Charge transfer with four strictly correlated electrons on 10 sites of a triangular lattice

A finite lattice model has four electrons, at most one per site. Along two unit vectors at 60°, the sites are A (1,0), B (0,1), C (1,1), D (2,1), E (3,1), F (0,2), G (1,2), H (2,2), J (0,3), K (1,3):

   A
  B C D E
   F G H
    J K

The screened pair energy 120 exp(−r/5)/r is rounded to w = 98, 49, 40, 27, 22 at squared distances r² = 1, 3, 4, 7, 9. For 0 ≤ x ≤ 0.7 the mean occupations are ρ = A 0.3, B 0.7 − x, C x, D x, E 0.5, F 0.7 − x, G 0.4, H 0.4, J 0.5, K 0.5. A plan is a mixture of configurations (lists of occupied sites) with these means, and V(x) is the least mean repulsion of any plan.

The pair energies are
   B  C  D  E  F  G  H  J  K
A 98 98 49 27 49 40 27 27 22
B    98 40 22 98 49 27 40 27
C       98 40 98 98 49 49 40
D          98 49 98 98 40 49
E             27 49 98 27 40
F                98 40 98 49
G                   98 98 98
H                      49 98
J                         98

Lower bounds. For a potential u on the sites, let c be the least of repulsion minus summed u over the 210 configurations. Averaging over a plan gives V(x) ≥ c + Σ u_i ρ_i(x), a line of slope u_C + u_D − u_B − u_F. Each u below is optimal at the stated x, and a configuration that attains c is in brackets.
1. At x = 0, u = (13, 67, 98, 49, 0, 130, 147, 76, 85, 80) has c = 352 − 366 = −14 (AFGH) and Σuρ = 313.5 − 50x, so V ≥ 299.5 − 50x.
2. At x = 0.7, u = (0, 4, 93, 102, 18, 13, 102, 49, 27, 40) has c = 267 − 155 = 112 (ADFK) and Σuρ = 114.8 + 178x, so V ≥ 226.8 + 178x.
3. Lines 1 and 2 cross at x ≈ 0.32, where u = (0, 17, 93, 75, 9, 70, 137, 80, 70, 70) has c = 267 − 215 = 52 (ADFK) and Σuρ = 222.2 + 81x, so V ≥ 274.2 + 81x.
4. Lines 1 and 3 cross at x ≈ 0.19, where u = (0, 45, 85, 67, 9, 108, 134, 85, 72, 67) has c = 267 − 242 = 25 (ADFK) and Σuρ = 268.7 − x, so V ≥ 293.7 − x.
5. Lines 2 and 3 cross at x ≈ 0.49, where u = (0, 4, 93, 84, 13, 57, 133, 84, 53, 57) has c = 299 − 230 = 69 (ACHJ) and Σuρ = 191 + 116x, so V ≥ 260 + 116x.
6. Lines 1 and 4 cross at x ≈ 0.12, where u = (0, 54, 85, 67, 18, 117, 134, 94, 72, 67) has c = 352 − 345 = 7 (AFGH) and Σuρ = 289.4 − 19x, so V ≥ 296.4 − 19x.
7. Lines 3 and 4 cross at x ≈ 0.24, where u = (0, 22, 85, 67, 9, 80, 134, 85, 67, 67) has c = 267 − 214 = 53 (ADFK) and Σuρ = 230.5 + 50x, so V ≥ 283.5 + 50x.
8. Lines 3 and 5 cross at x ≈ 0.41, where u = (0, 9, 93, 79, 13, 62, 133, 84, 58, 62) has c = 299 − 235 = 64 (ACHJ) and Σuρ = 203 + 101x, so V ≥ 267 + 101x.
9. Lines 2 and 5 cross at x ≈ 0.54, where u = (0, 4, 93, 93, 22, 26, 102, 53, 9, 13) has c = 352 − 217 = 135 (ACEG) and Σuρ = 105 + 156x, so V ≥ 240 + 156x.
10. Lines 3 and 8 cross at x = 0.36, where u = (0, 13, 93, 75, 9, 62, 133, 80, 58, 62) has c = 299 − 231 = 68 (ACHJ) and Σuρ = 202.2 + 93x, so V ≥ 270.2 + 93x.

Upper bounds. At both ends, and wherever the highest line changes, a plan attains it:
x = 0: 0.4 BEFK + 0.2 AFHJ + 0.2 BGHJ + 0.1 AFGK + 0.1 BEGJ costs 0.4·263 + 0.2·290 + 0.2·361 + 0.1·356 + 0.1·285 = 299.5.
Lines 1 and 6, x = 3.1/31 = 0.1: 0.3 BEGJ + 0.2 AFHK + 0.1 AFHJ + 0.1 BDFK + 0.1 BEFK + 0.1 BGHJ + 0.1 CEFK costs 0.3·285 + 0.2·285 + 0.1·290 + 0.1·312 + 0.1·263 + 0.1·361 + 0.1·294 = 294.5.
Lines 6 and 4, x = 2.7/18 = 0.15: 0.35 BEGJ + 0.25 AFHK + 0.15 CEFK + 0.1 BDFK + 0.05 AFHJ + 0.05 BDHJ + 0.05 BGHJ costs 0.35·285 + 0.25·285 + 0.15·294 + 0.1·312 + 0.05·290 + 0.05·294 + 0.05·361 = 293.55.
Lines 4 and 7, x = 10.2/51 = 0.2: 0.3 BEGJ + 0.2 AFHK + 0.2 CEFK + 0.1 ADFK + 0.1 BDHJ + 0.1 BGHJ costs 0.3·285 + 0.2·285 + 0.2·294 + 0.1·267 + 0.1·294 + 0.1·361 = 293.5.
Lines 7 and 3, x = 9.3/31 = 0.3: 0.3 CEFK + 0.2 AGHJ + 0.2 BDHJ + 0.1 ADFK + 0.1 BEGJ + 0.1 BEGK costs 0.3·294 + 0.2·339 + 0.2·294 + 0.1·267 + 0.1·285 + 0.1·285 = 298.5.
Lines 3 and 10, x = 4/12 = 1/3: 4/15 CEFK + 7/30 BDHJ + 1/6 AGHJ + 2/15 BEGK + 0.1 ADFK + 1/15 CEGJ + 1/30 AEGJ costs (4/15)·294 + (7/30)·294 + (1/6)·339 + (2/15)·285 + 0.1·267 + (1/15)·361 + (1/30)·268 = 301.2.
Lines 10 and 8, x = 3.2/8 = 0.4: 0.3 BDHJ + 0.2 CEFK + 0.2 CEGK + 0.1 ADFK + 0.1 AEGJ + 0.1 AGHJ costs 0.3·294 + 0.2·294 + 0.2·365 + 0.1·267 + 0.1·268 + 0.1·339 = 307.4.
Lines 8 and 5, x = 7/15: 4/15 CEGK + 7/30 ADFK + 7/30 BDHJ + 2/15 CEHJ + 1/15 CEGJ + 1/30 AEGJ + 1/30 AGHJ costs (4/15)·365 + (7/30)·267 + (7/30)·294 + (2/15)·312 + (1/15)·361 + (1/30)·268 + (1/30)·339 = 4712/15.
Lines 5 and 9, x = 20/40 = 0.5: 0.3 CEGK + 0.2 ADFK + 0.2 BDHJ + 0.1 ADHJ + 0.1 CEGJ + 0.1 CEHJ costs 0.3·365 + 0.2·267 + 0.2·294 + 0.1·290 + 0.1·361 + 0.1·312 = 318.
Lines 9 and 2, x = 13.2/22 = 0.6: 0.4 CEGK + 0.2 ADHJ + 0.1 ADFK + 0.1 BDHJ + 0.1 CDEJ + 0.1 CDHJ costs 0.4·365 + 0.2·290 + 0.1·267 + 0.1·294 + 0.1·352 + 0.1·383 = 333.6.
x = 0.7: 0.3 CEGK + 0.2 ADHJ + 0.2 CDHJ + 0.1 ADGK + 0.1 CDEJ + 0.1 CDEK costs 0.3·365 + 0.2·290 + 0.2·383 + 0.1·356 + 0.1·352 + 0.1·365 = 351.4.
Mixing neighbouring plans attains it in between, so V is exact throughout. Its greatest sag below its end-to-end chord is 23.24, and relative to that the largest gap was 71% with 2 lines, 16% with 3, 12% with 4, 8.3% with 5 or 6, 6.1% with 7 or 8 and 1.4% with 9.

At a kink two potentials are optimal, so their difference stops a combination of counts n from fluctuating:
x | slope | in every optimal plan
0.1 | −50 → −19 | n(DEH) = 1
0.15 | −19 → −1 | n(BEFH) = 2
0.2 | −1 → 50 | 28n(F) + 23n(B) + 5n(J) = 28, and also n(BF) = 1
0.3 | 50 → 81 | 5n(CD) − 3n(AE) − 8n(BH) − 13n(F) = −11, and also n(CDG) = 1
1/3 | 81 → 93 | 3n(J) + 2n(FK) + n(BG) = 4
0.4 | 93 → 101 | n(DEH) − n(B) = 1
7/15 | 101 → 116 | n(D) − n(BFJK) = −1
0.5 | 116 → 156 | 40n(DE) + 31n(ABC) − 13n(JK) = 58, and also n(DE) = 1
0.6 | 156 → 178 | 27n(K) + 18n(J) + 9n(D) − 4n(EH) − 13n(F) = 23, and also n(EFH) = 1
For any bias b between −1 and 50, V(x) − bx is least at x = 0.2.